A two-dimensional donor in a quarter disc: hypervirial bounds

In effective atomic units, H = −½∇² − 2/r acts in the 2D continuum region r < 6, 0 < φ < π/2, with ψ = 0 at r = 6 and ψ = 0 on the flat part of the boundary. Use moments of the density to locate E, the second level with the angular factor sin 2φ, and its force on the wall at r = R = 6, meaning −∂E/∂R at fixed potential. Levels are counted within that sector.

Bounds, including intermediate ones, are rounded outwards (lower ones down, upper ones up). Gaps come from the printed numbers.

With r = 6x and e = 72E, u = √r × (radial function) obeys −u″ + Qu = eu, where Q = (15/4)/x² − 24/x. Let ∫u² dx = 1 and w = u′(1)². For g(0) = 0, the commutator with g∂ + ∂g gives ⟨Dg⟩ = g(1)w, where Dg = ½g‴ + 2(e − Q)g′ − Q′g. So
  g = x: w = 2e + 24⟨1/x⟩
  g = x²: w = 4e⟨x⟩ − (15/2)⟨1/x⟩ + 72
  g = x³: w = 6e⟨x²⟩ − 12 + 120⟨x⟩
  g = x⁴: w = 8e⟨x³⟩ − (21/2)⟨x⟩ + 168⟨x²⟩
  g = x⁵: w = 10e⟨x⁴⟩ + 216⟨x³⟩
  g = x⁶: w = 12e⟨x⁵⟩ + (45/2)⟨x³⟩ + 264⟨x⁴⟩
  g = x⁷: w = 14e⟨x⁶⟩ + 60⟨x⁴⟩ + 312⟨x⁵⟩
  g = x⁸: w = 16e⟨x⁷⟩ + (231/2)⟨x⁵⟩ + 360⟨x⁶⟩
If Dg > 0 inside and g(1) ≤ 0, the two sides have opposite signs, so no level has that e. Dg is linear in e, so checking two energies excludes all between. The windows below are placed knowing the levels, from local-energy bounds.

g = 2x + 6x² − 325x³ + 1687x⁴ − 3620x⁵ + 3872x⁶ − 2058x⁷ + 436x⁸ has g(1) = 0 and
  x·Dg = e(4x + 24x² − 1950x³ + 13496x⁴ − 36200x⁵ + 46464x⁶ − 28812x⁷ + 6976x⁸) + 3 + 4332x − (113427/2)x² + 283416x³ − 694800x⁴ + 898728x⁵ − 591738x⁶ + 156960x⁷.
At e = −11 that is 3 + 4288x − (113955/2)x² + 304866x³ − 843256x⁴ + 1296928x⁵ − 1102842x⁶ + 473892x⁷ − 76736x⁸, which stays above 0.53 on 0 < x < 1, coming closest near x = 0.58.
At e = −4 that is 3 + 4316x − (113619/2)x² + 291216x³ − 748784x⁴ + 1043528x⁵ − 777594x⁶ + 272208x⁷ − 27904x⁸, which stays above 2.1 on 0 < x < 1, coming closest near x = 0.25.
This excludes −11 ≤ e ≤ −4.

g = x + 2x² − 17x³ − 404x⁴ + 2541x⁵ − 5901x⁶ + 6692x⁷ − 3747x⁸ + 833x⁹ has g(1) = 0 and
  x·Dg = e(2x + 8x² − 102x³ − 3232x⁴ + 25410x⁵ − 70812x⁶ + 93688x⁷ − 59952x⁸ + 14994x⁹) + 9 + 348x + 2202x² − 67872x³ + (832167/2)x⁴ − 1156344x⁵ + (3310251/2)x⁶ − 1188984x⁷ + 339864x⁸.
At e = 0 that is 9 + 348x + 2202x² − 67872x³ + (832167/2)x⁴ − 1156344x⁵ + (3310251/2)x⁶ − 1188984x⁷ + 339864x⁸, which stays above 0.74 on 0 < x < 1, coming closest near x = 0.64.
At e = 2 that is 9 + 352x + 2218x² − 68076x³ + (819239/2)x⁴ − 1105524x⁵ + (3027003/2)x⁶ − 1001608x⁷ + 219960x⁸ + 29988x⁹, which stays above 1.1 on 0 < x < 1, coming closest near x = 0.67.
This excludes 0 ≤ e ≤ 2.

Local-energy bounds show that the second level is the only one between e = 2 and 45, with the next Δ ≈ 57.6 higher. For each degree of g, linear programs extend chains of excluded windows inwards from those two values until the steps become small, each aimed part of the way to the known level and checked exactly. On what is left, any g with g(1) = 1 puts w between the extremes of Dg.
degree | new windows | e ≥ | e ≤ | gap/Δ | w ≥ | w ≤ | seconds
4 | 0 | 2 | 45 | 0.75 | – | – | 0.05
6 | 0 | 2 | 45 | 0.75 | – | – | 0.07
8 | 0 | 2 | 45 | 0.75 | – | – | 0.1
10 | 7 | 12 | 45 | 0.57 | – | – | 0.3
12 | 17 | 15.39 | 16.34 | 0.016 | 88.1 | 90.2 | 0.7
14 | 9 | 15.65 | 15.98 | 0.0057 | 88.72 | 89.39 | 0.6
16 | 24 | 15.8778 | 15.8849 | 1.2e-4 | 89.190 | 89.206 | 1
The best of these give 0.220525 ≤ E ≤ 0.220624, and the force w/(2R³) = w/432 lies between 0.206458 and 0.206496.

The eigenfunction has e ≈ 15.88, ⟨1/x⟩ ≈ 2.393, ⟨x⟩ ≈ 0.5533 and ⟨x²⟩ ≈ 0.3653 (uncertified), so the first relation reads w ≈ 31.76 + 57.43 ≈ 89.2.